# A lower bound from sets of anticommuting Pauli strings: 2 electrons in 3 orbitals of 1-azabutadiene with its C2–C3–N–H9 dihedral at 0°

1-azabutadiene (C₃H₅N, SMILES C=CC=N, with its heavy atoms numbered from the left), with its C2–C3–N–H9 dihedral at 0°. Bond lengths in Å: C1–C2 1.33; C3–N 1.26. We keep 2 electrons in 3 delocalized RHF/6-31G* orbitals, named by their main parts, and freeze the other 28. Filled in the mean field: 1 = π(C1–C2). Empty: 2 = π*(C1–C2) − π*(C3–N), 3 = π*(C1–C2) + π*(C3–N). Only the repulsion integrals that round to at least 20 millihartree in size are kept, and the mean field of the others is included in h.

H = Σ h_pq E_pq + ½ Σ (pq|rs) (E_pq E_rs − δ_qr E_ps), where E_pq = a†_p↑ a_q↑ + a†_p↓ a_q↓. It is defined by these rounded integrals, in units of 5 millihartree, with h_pq = h_qp and (pq|rs) = (qp|rs) = (rs|pq). Any others are zero.
h11 = −171, h22 = −89, h33 = −56, h12 = −4, h13 = 7, h23 = −32
(11|11) = 89, (11|22) = 70, (11|33) = 70, (22|22) = 74, (22|33) = 74, (33|33) = 82
(12|12) = 17, (13|13) = 13, (23|23) = 27
(11|12) = 4, (11|13) = −7, (11|23) = 22, (33|12) = −8, (33|13) = −6, (33|23) = −4
(12|13) = 11, (12|23) = 8, (13|23) = −4

Proved bounds are rounded outwards, and the gaps between them come from the printed numbers. Means, estimates and other approximate numbers below are rounded one at a time, so a list of them can miss its exact total in the last digit, and one that shows as zero may just be small. The bounds and gains that are used to compare choices come from unrounded coefficients, so a proof with rounded ones can differ from them. Choices that are combined are tuned again together, so their gains do not simply add.

The aim is to bound the lowest energy E with one up and one down electron from below, mainly by using which terms of H anticommute.

## Pauli strings

Give each spin orbital a qubit, and write a string as its 3 up qubits, a dot and its 3 down qubits. The Jordan–Wigner mapping turns an occupation into (1 − Z)/2, and a hop a†_p a_q + a†_q a_p into (XZ…ZX + YZ…ZY)/2, running from p to q. With fixed numbers of up and down electrons, exchanging X and Y in a half that has an even number of each, as all of ours do, leaves a string's mean unchanged, and so does exchanging the two halves, in a ground state that is even or odd under reversing all spins. So we may add up the coefficients of such equivalent strings, and later use whichever of them is convenient. Then E is the mean, in that ground state, of
−69.25 + 1.5 ZII·III − 70 IZI·III − 109 IIZ·III + 26.5 ZZI·III + 28.5 ZIZ·III + 22.25 ZII·ZII + 35 ZII·IZI + 35 ZII·IIZ + 23.5 IZZ·III + 18.5 IZI·IZI + 37 IZI·IIZ + 20.5 IIZ·IIZ − 16 XXI·III + 4 XXZ·III − 4 XXI·ZII + 8 XXI·IIZ + 8 XIX·III − 7 XZX·III + 7 XZX·ZII + 6 XZX·IIZ − 35 IXX·III − 11 ZXX·III − 22 IXX·ZII + 4 IXX·IIZ + 17 XXI·XXI + 22 XXI·XZX + 16 XXI·IXX + 13 XZX·XZX − 8 XZX·IXX + 27 IXX·IXX

Each string P has P² = 1, so 1 ± P = (1 ± P)²/2 is a square. Bounding every string by itself gives E ≥ −69.25 − 662.25 = −731.5.

## A trial state

H is small enough to diagonalize numerically, so we use the ground state and its energy to choose a short trial state, allowing up to nine configurations and 36 determinants in all. For an upper bound, mix these configurations, where |0↑↓⟩ means a†_2↑ a†_3↓ acting on the vacuum, and so on:
φ1 = |200⟩
φ2 = |020⟩
φ3 = |0↑↓⟩ − |0↓↑⟩
φ4 = |002⟩
The determinant |200⟩ has the energy −2·171 + 89 = −253. By the Slater–Condon rules, the lower triangle of ⟨φi|H + 253|φj⟩ is
φ1: 0
φ2: 17, 149
φ3: 22, −64, 418
φ4: 13, 27, −72, 223
Take ψ = 50 φ1 − 7 φ2 − 4 φ3 − 3 φ4. Then ⟨ψ|H + 253|ψ⟩ = −12782 and ⟨ψ|ψ⟩ = 2590, so E ≤ −253 − 12782/2590 ≤ −257.93.

## Using the numbers of electrons

A term c P wastes |c| + c ⟨P⟩, which we work out, like the later slacks and sums of squares, from unrounded means. In ψ, the strings with only Z waste about 249.3, because they can't all take their best signs at once, and the others waste 224.2. But the numbers of electrons are fixed, so
M↑ = −1 + ZII·III + IZI·III + IIZ·III
is zero. So we can add ½ (M B + B M) for any B, which is the product M B without the pairs of strings that anticommute. Each string in B adds its coefficient to all its products with a single Z, so it can reduce several of them at once. We can also subtract a product (1 ± P)(1 ± P′) of commuting strings, which is a square, and wastes little if one factor nearly vanishes in ψ. We let B have a constant, each single Z and each hop with a nonzero (pq|rr), and allow every product in which P and P′ are single Z, or are ZZ that share a Z. We expect good multiples to cancel the strings whose signs are wrong for ψ, and to leave large ones with the right sign, as the next step will need those. To find the multiples, we don't use ψ, but look ahead, and tune them for a high bound together with sets of anticommuting strings of any size, with a small penalty on the products. We keep those multiples throughout, though others may suit single strings or pairs better. With multiples that were tuned numerically, together with anticommuting sets, adding
M↑ (−0.75 + 5.75 ZII·III − 3.75 IZI·III − 19.75 IIZ·III − 16.5 III·ZII − 18.5 III·IZI − 18.5 III·IIZ − 4 XXI·III − 7 XZX·III)
and subtracting
5.75(1 + ZII·III)(1 + III·ZII) + 2(1 − IIZ·III)(1 − III·IIZ)
leaves the constant −94 and these strings.

| string | coefficient | mean in ψ |
| --- | --- | --- |
| IZI·III | −48.5 | 0.95 |
| IIZ·III | −67.5 | 0.98 |
| ZZI·III | 28.5 | −0.98 |
| ZIZ·III | 14.5 | −0.95 |
| XXI·III | −12 | 0.00 |
| XXI·ZII | −4 | 0.00 |
| XXI·IIZ | 8 | 0.00 |
| XIX·III | 1 | 0.00 |
| XZX·ZII | 7 | 0.00 |
| XZX·IIZ | 6 | 0.00 |
| IXX·III | −35 | 0.03 |
| ZXX·III | −11 | 0.03 |
| IXX·ZII | −22 | 0.03 |
| IXX·IIZ | 4 | 0.01 |
| XXI·XXI | 17 | −0.27 |
| XXI·XZX | 22 | −0.15 |
| XXI·IXX | 16 | 0.00 |
| XZX·XZX | 13 | −0.12 |
| XZX·IXX | −8 | 0.00 |
| IXX·IXX | 27 | 0.03 |

The products waste about 0.8. Now the strings with only Z waste about 5.0 and the others 202.2, and bounding each by itself gives E ≥ −94 − 372 = −466.

## Pairs of anticommuting strings

Two strings anticommute when the number of places at which they have different letters, neither of them I, is odd. If all the strings in A = Σ c P anticommute with each other, their cross terms cancel and A² = Σ c². So for any r ≥ √(Σ c²), r + A ≥ (r + A)²/2r ≥ 0, and the whole set costs r in place of Σ |c|. We take r to be that root, rounded up. A small term x that joins a large term z then adds only about x²/2z. So we expect a string whose mean is small to do best with a partner that is large and already has the right sign. A large string can be divided among several sets, and it is best divided in proportion to the sizes of its partners.

Searching numerically through the 160 inequivalent pairs for the best bound, and then dropping any that add little, gives these.

| set | r | slack in ψ |
| --- | --- | --- |
| −12.4 IZI·III − 12 XXI·III | 17.26 | 5.48 |
| −6.9 IIZ·III + 7 XZX·ZII | 9.83 | 3.06 |
| −5.9 IIZ·III + 6 XZX·IIZ | 8.42 | 2.63 |
| −36.1 IZI·III − 35 IYY·III | 50.29 | 14.92 |
| −6.8 IIZ·III − 6.9 ZXX·III | 9.69 | 2.81 |
| −4 XXI·ZII − 4.1 ZXX·III | 5.73 | 5.60 |
| −13.6 IIZ·III − 13.8 IYY·ZII | 19.38 | 5.62 |
| 8 XXI·IIZ − 8.2 IYY·ZII | 11.46 | 11.21 |
| 14.5 ZIZ·III + 17 XXI·XXI | 22.35 | 3.98 |
| −21.5 IIZ·III + 22 XZX·XXI | 30.77 | 6.29 |
| −12.8 IIZ·III + 13 XZX·XZX | 18.25 | 4.19 |
| 4 XXI·IXX + 4 IYY·XXI | 5.66 | 5.66 |
| 8 IYY·XXI − 8 IYY·XZX | 11.32 | 11.32 |
| 28.5 ZZI·III + 27 IYY·IXX | 39.26 | 12.08 |

That leaves, outside any set,
XIX·III + 4 IXX·IIZ
whose sizes add up to 5, with a slack of about 5.05 in ψ.
Hence E ≥ −94 − 17.26 − 9.83 − 8.42 − 50.29 − 9.69 − 5.73 − 19.38 − 11.46 − 22.35 − 30.77 − 18.25 − 5.66 − 11.32 − 39.26 − 5 = −358.67.

## Larger sets

The same square shows that the means of anticommuting strings obey the uncertainty relation Σ ⟨P⟩² ≤ 1. The bound above, with its best shares, would be reached if each string had the mean −c/r of its set, or ±1 outside any set. A larger set can help only if those means break the relation. Repeat the numerical search, with sets of any size. Its result includes eight larger sets. The table has the three with the largest r, and for comparison four random sets, cut to their three largest strings. The last column is what each would add alone to the pairs' bound (computed, not proved).

| source | strings | means that reach the bound | their sum of squares | the same sum in ψ | gain |
| --- | --- | --- | --- | --- | --- |
| the search | IIZ·III, XZX·ZII, IXX·III, XZX·XXI, XZX·XZX | 0.70, −0.71, 0.70, −0.71, −0.71 | 2.50 | 1.00 | 18.3 |
| the search | IIZ·III, XZX·ZII, IXX·ZII, YZY·XXI, YZY·XZX, IYY·YYI, IYY·YZY | 0.70, −0.71, 0.71, −0.71, −0.71, −0.71, 0.71 | 3.53 | 1.00 | 32.2 |
| the search | IZI·III, XXI·ZII, YYI·XXI, XXI·XZX, IXX·XXI, IYY·IYY | 0.72, 0.70, −0.76, −0.71, −0.71, −0.69 | 3.07 | 1.00 | 16.1 |
| random | IZI·III, IXX·ZII, XXI·XXI | 0.72, 0.71, −0.76 | 1.60 | 0.98 | 2.9 |
| random | XXI·IIZ, XZX·IIZ, III·ZXX | −0.70, −0.71, 0.71 | 1.51 | 0.00 | 2.7 |
| random | XXI·IIZ, IXX·YZY, IXX·IYY | −0.70, 0.71, −0.69 | 1.46 | 0.00 | 2.3 |
| random | III·ZXX, XXI·YZY, IYY·XXI | 0.71, −0.71, −0.71 | 1.52 | 0.02 | 2.8 |

In full, that search gives these sets.

| set | r | slack in ψ |
| --- | --- | --- |
| −8.9 IZI·III − 4.5 XXI·III − 6.7 IYY·III | 12.02 | 3.36 |
| 6.2 ZIZ·III − 3.2 XXI·III − 4.7 IYY·III | 8.42 | 2.39 |
| −34.1 IIZ·III + 3.5 XZX·ZII − 23.6 IXX·III + 6.8 XZX·XXI + 4.8 XZX·XZX | 42.45 | 6.67 |
| 28.5 ZZI·III + 6 XZX·IIZ − 11 ZYY·III + 3.5 XZX·XZX − 3 XZX·IXX | 31.48 | 2.79 |
| −33.4 IIZ·III + 3.5 XZX·ZII − 22 IXX·ZII + 6.6 YZY·XXI + 4.7 YZY·XZX + 5.9 IYY·YYI − 3.9 IYY·YZY | 41.57 | 6.57 |
| −12.8 IZI·III + 8 XXI·IIZ + 2.8 XXI·XZX + 2.5 YYI·IXX + 2.5 IYY·YYI + 7.2 IXX·IXX | 17.33 | 4.95 |
| 8.3 ZIZ·III − 4.3 XXI·III + 4 IYY·IIZ − 1.1 IYY·XZX + 4.7 IYY·IXX | 11.26 | 3.56 |
| −26.8 IZI·III − 4 XXI·ZII + 17 YYI·XXI + 5.8 XXI·XZX + 5.1 IXX·XXI + 15.1 IYY·IYY | 36.21 | 5.70 |

That leaves, outside any set,
XIX·III
whose sizes add up to 1, with a slack of about 1.00 in ψ.
Hence E ≥ −94 − 12.02 − 8.42 − 42.45 − 31.48 − 41.57 − 17.33 − 11.26 − 36.21 − 1 = −295.74.

## Result

So −295.74 ≤ E ≤ −257.93 is proved for this Hamiltonian. The window is 37.81 wide (about 189 millihartree). Diagonalizing in floating point gives E ≈ −257.96, which isn't part of the proof.